Glauber dynamics of the Ising antiferromagnet in a field on the kagome lattice

Every site of the kagome lattice (each site has 4 neighbours) has a spin + or −. A configuration's weight has a factor 1/2 per bond with equal spins and 5 per +. At rate 1 each site is redrawn given the rest. Bound the generator's least nonzero decay rate Δ, for all large periodic systems whose sides are multiples of 6 cells.

All bounds and ranges are rounded outwards (lower limits down, upper ones up). The percentage width comes from the printed bounds.

Dobrushin's bound. A one-site difference between two coupled copies heals at rate 1. It spreads to a neighbour no faster than its influence, the total variation by which it changes that neighbour's law. So Δ ≥ 1 − Σ influence. Throughout, outside neighbours are treated as independent, even if shared or adjacent, which only adds cases. A site's law, as one neighbour (the partner) changes, with one row for each value of its odds:
other neighbours | odds +:− without the partner | P(+) if the partner is +, − | influence
+++ | 5:8 | 5/21, 5/9 | 20/63
++− | 5:2 | 5/9, 5/6 | 5/18
+−− | 10:1 | 5/6, 20/21 | 5/42
−−− | 40:1 | 20/21, 80/81 | 20/567
Here 1 − (4·20/63) is −17/63, so it fails.

Pairs. Minus the generator is a sum H of projectors hₓ = 1 − (conditional average over site x), which commute unless adjacent, so H² ≥ H + Σ{h,h′} over bonds. Also {h,h′} ≥ −c(h + h′), with c the two sites' maximal correlation given the rest. The largest distinct values:
their odds without each other | joint weights | c²
5:8, 5:8 | [[25,80], [80,64]] | 4800²/(105·144·105·144) = 400/3969
So the largest c equals the largest influence, and this gains nothing on Dobrushin.

Clusters. A semidefinite program shares the products in H² among the bonds and the connected sets of k sites, so that each set's Σb{h,h′} + Σah is ≥ 0 for every boundary. Then Δ ≥ 1 − Σa, summed over the sets that contain a site.
k | shapes | boundary cases | Δ ≥ (each a constant) | Δ ≥ (each a depends on the neighbours) | unknowns in the latter | seconds
2 | 1 | 10 | fails (≈ −0.27) | fails (≈ −0.052) | 8 | 0.01
3 | 2 | 50 | 0.368 | 0.406 | 37 | 0.06
4 | 2 | 136 | 0.371 | 0.411 | 68 | 0.8
5 | 4 | 517 | 0.392 | 0.428 | 154 | 23
Without the positive products of non-neighbours, k = 5 gives 0.420.

Upper bound. Δ ≤ ⟨H²⟩/⟨H⟩ for any test function. Take Σεₓuₓ, with u = 1, −1 on +, − and ε having phases in multiples of π/3 whose differences have mean cosine −1/2 (averaging over the pattern's symmetric images gives every such bond that mean). With dₓ = hₓuₓ, the ratio is 1 + 2Σ_bonds Re(ε*ε′)⟨dd′⟩/Σ_sites |ε|²⟨d²⟩. Each average lies between its extremes over all boundary conditions of a surrounding patch:
patch | ⟨d²⟩ | ⟨dd′⟩ | Δ ≤
7 sites (0.01 s) | 0.525 to 0.829 | 0.107 to 0.254 | 0.742
10 sites (0.01 s) | 0.542 to 0.805 | 0.115 to 0.238 | 0.715
14 sites (0.01 s) | 0.58 to 0.759 | 0.123 to 0.21 | 0.676
20 sites (0.3 s) | 0.647 to 0.741 | 0.138 to 0.194 | 0.628
Per cell, the last is 1 + (−6·0.138)/(3·0.741). So 0.428 ≤ Δ ≤ 0.628, a width of 32% of the upper bound.